Moment hierarchy for the spin-1/2 Heisenberg model on a partly bond-decorated Union Jack lattice, J = (1, 0.6)

Spins 1/2 sit on the infinite Union Jack lattice with an extra site on each bond of one kind. Its 2D cell has four sites (A, B, C1, C2), and C1(0,1) is C1 shifted by (0,1) cells. Each cell's eight bonds form two symmetry classes:
class 1, J₁ = 1: A–C1, A–C1(0,1), A–C2, A–C2(−1,0) (making a connected net)
class 2, J₂ = 0.6: A–B, A–B(−1,0), A–B(0,−1), A–B(−1,−1) (original bonds, making a connected net)
H = Σ J Sᵢ·Sⱼ counts each bond once, with ħ = 1. Bound the ground-state energy per site, e.

Bounds and proved ranges are rounded outwards (lower ends down, upper ends up), and a tiny safety margin can shift even round values. Gaps and percentages come from the printed numbers.

Let c₁, c₂ be the means of ⟨S·S⟩ over each class. Then e = c₁ + 0.6 c₂. Squares give a first bound. Their four-spin terms cancel by S×S = iS, and an unbonded pair is given its extreme S·S.
Let S be A's spin, and L₁ the sum over C1, C1(0,1), C2, C2(−1,0) and L₂ the sum over B, B(−1,0), B(0,−1), B(−1,−1). For U = −3.99 S − 0.5 L₁ − 0.28 L₂ + iS×(L₁ + 0.56 L₂) and V = 1.99 + S·(L₁ + 0.56 L₂),
  0 ≤ U†·U + V² = 15.900175 + 13.95 S·L₁ + 8.3048 S·L₂ + L₁² + 1.12 L₁·L₂ + 0.3136 L₂².
On average S·L₁ = 4c₁, S·L₂ = 4c₂, L₁² ≤ 6, L₁·L₂ ≤ 4 and L₂² ≤ 6, so 55.8 c₁ + 33.2192 c₂ ≥ −28.261775.
Multiplying by 0.01792 gives e ≥ −0.50646 + R, with the remainder R = 0.00007 c₁ + 0.00472 c₂ (rounded away from zero). Since c₁ ≥ −3/4 and c₂ ≥ −3/4, R ≥ −0.0036. So e ≥ −0.5101.

Any state bounds e from above. These repeat a unit along the given cell vectors, perhaps with commuting or disjoint gates on top, so that interval arithmetic can evaluate them on the infinite lattice.
optimized unit | repeated by | e ≤
four unentangled spins | (1,0) (0,1) | −0.4 + 10⁻⁶
four spins with 8 commuting gates exp(−iθSᶻSᶻ), one a bond, in local axes | (1,0) (0,1) | −0.4889
one 16-site cluster | (2,0) (1,−2) | −0.4693
one 16-site cluster joined by four 4-site gates | (2,−2) (1,1) | −0.4924

The matrix ⟨P†Q⟩ over any list of operators is positive semidefinite in every state. A ground state averaged over symmetries keeps its energy, so entries can be equated under translations and 8 point operations, and many vanish or coincide by spin symmetries and time reversal. Optimizing over the remaining entries, or moments, is a semidefinite program, whose dual certificate is verified in interval arithmetic. Lists are centred on A, B and C1, with 1 included, and reach is the sum of an operator's sites' distances from the centre, in bonds. For example, with A, C1, B as sites 0 to 2, the matrix's real part, summed over components, includes
P \ Q | S₀ | S₁ | S₂ | iS₀×S₁ | iS₀×S₂
S₀ | 3/4 | c₁ | c₂ | −c₁ | −c₂
S₁ | c₁ | 3/4 | ⟨S₁·S₂⟩ | c₁ | 0
S₂ | c₂ | ⟨S₁·S₂⟩ | 3/4 | 0 | c₂
iS₀×S₁ | −c₁ | c₁ | 0 | 3/8 − (1/2)c₁ | (1/2)⟨S₁·S₂⟩
iS₀×S₂ | −c₂ | 0 | c₂ | (1/2)⟨S₁·S₂⟩ | 3/8 − (1/2)c₂

rung | operators added (how many at each centre) | moments | e ≥ | relative gap to −0.4924 | uncertified c₁, c₂ | seconds
1 | Sᵢ to reach 1 (9+5+3) | 10 | −1.2001 | 144% | −0.75, −0.75 | <0.1
2 | Sᵢ to reach 3 (49+37+25) | 62 | −1.2001 | 144% | −0.75, −0.75 | <0.1
3 | Sᵢ·Sⱼ on bonds to reach 3 (24+32+16) | 109 | −0.7482 | 52% | −0.48, −0.45 | <0.1
4 | Sᵢ×Sⱼ on bonds to reach 5 (72+60+38) | 369 | −0.5445 | 11% | −0.37, −0.30 | 0.3
5 | rank-2 SᵢSⱼ on bonds to reach 3 (24+32+16) | 369 | −0.5445 | 11% | −0.37, −0.30 | 0.4
6 | products of spins two steps apart to reach 2 (108+78+39) | 1127 | −0.5000 | 1.5% | −0.34, −0.27 | 1
7 | three-spin products to reach 2 (112+24+4) | 1307 | −0.4988 | 1.3% | −0.34, −0.27 | 2
8 | Sᵢ to reach 5 (121+101+81); Sᵢ·Sⱼ on bonds to reach 5 (72+60+38); Sᵢ×Sⱼ on bonds to reach 7 (112+128+96); rank-2 SᵢSⱼ on bonds to reach 5 (72+60+38); three-spin products to reach 4 (224+168+68) | 4444 | −0.4976 | 1.1% | −0.33, −0.27 | 49
Rank 2 is the symmetric traceless part of the tensor product, and pairs two steps apart get all three products. Three-spin products live on connected triples, as Sᵢ(Sⱼ·Sₖ) and Sᵢ·(Sⱼ×Sₖ). The levels of an eight-arm star require 4c₁ + 4c₂ ≥ −2.5, but rungs 1, 2, 3, 4 and 5 have −6.00, −6.00, −3.72, −2.68 and −2.68. Rung 6 has −2.44.

Starting from rung 7's −0.4988, each group of operators is either dropped or extended by one shell, and the extensions' gains were used to choose rung 8:
operators | e ≥ if dropped | next reach (how many) | moments | e ≥ if extended
Sᵢ | −0.5021 | 4 (65+81+63) | 1656 | −0.4987
Sᵢ·Sⱼ on bonds | −0.4988 | 5 (72+60+38) | 1560 | −0.4988
Sᵢ×Sⱼ on bonds | −0.5052 | 7 (112+128+96) | 1983 | −0.4986
rank-2 SᵢSⱼ on bonds | −0.4988 | 5 (72+60+38) | 1560 | −0.4988
products of spins two steps apart | −0.5002 | not run | – | –
three-spin products | −0.5000 | 3 (176+136+60) | 1509 | −0.4979
Dropping Sᵢ×Sⱼ on bonds costs most, 0.0064 or 100% of that rung's gap. Of the extensions that were run, that of three-spin products gains most, 0.0009 or 14% of that rung's gap. Adding Sᵢ·Sⱼ on bonds gained 0.4519 at first, but none of that is lost by dropping them now.

Rung 8 raises the −0.5101 worked out above to −0.4976, with a separate certificate that isn't printed. So −0.4976 ≤ e ≤ −0.4924, which is 0.0924 to 0.0976 below the unentangled state's −0.4. Quantum Monte Carlo on 1024 sites at temperature 1/40 gives an uncertified −0.4952 ± 0.0001, 46% of the way from the lower bound to the upper. Minimizing and maximizing a mean under rung 7 and e ≤ −0.4924 bounds it too.
symmetry-averaged mean | rung 8, uncertified | best trial state | proved range
c₁ | −0.334 | −0.334 | −0.352 to −0.311
c₂ | −0.272 | −0.265 | −0.302 to −0.235
S·S on A–A(1,0) (2 steps) | 0.194 | not run | 0.146 to 0.225
S·S on A–A(1,1) (2 steps) | 0.172 | not run | 0.101 to 0.215
S·S on A–C1(1,0) (3 steps) | −0.195 | not run | −0.244 to −0.136
S·S on A–C1(0,−1) (3 steps) | −0.195 | not run | −0.264 to −0.114
S·S on A–A(2,0) (4 steps) | 0.169 | not run | not run

At other values of J₂, rung 7 and a state with commuting gates, its repeating unit and angles chosen afresh for each row, give these bounds, beside the rung's uncertified means:
J₂ | e ≥ | e ≤ | relative gap | c₁ | c₂ | S·S on A–A(1,0)
0 | −0.3637 | −0.3464 | 5.0% | −0.36 | 0.00 | 0.17
0.2 | −0.3993 | −0.3885 | 2.8% | −0.36 | −0.21 | 0.18
0.4 | −0.4462 | −0.4368 | 2.2% | −0.35 | −0.25 | 0.19
0.8 | −0.5548 | −0.5436 | 2.1% | −0.33 | −0.29 | 0.20
1 | −0.6131 | −0.6001 | 2.2% | −0.32 | −0.30 | 0.20
1.4 | −0.7346 | −0.7169 | 2.5% | −0.30 | −0.31 | 0.21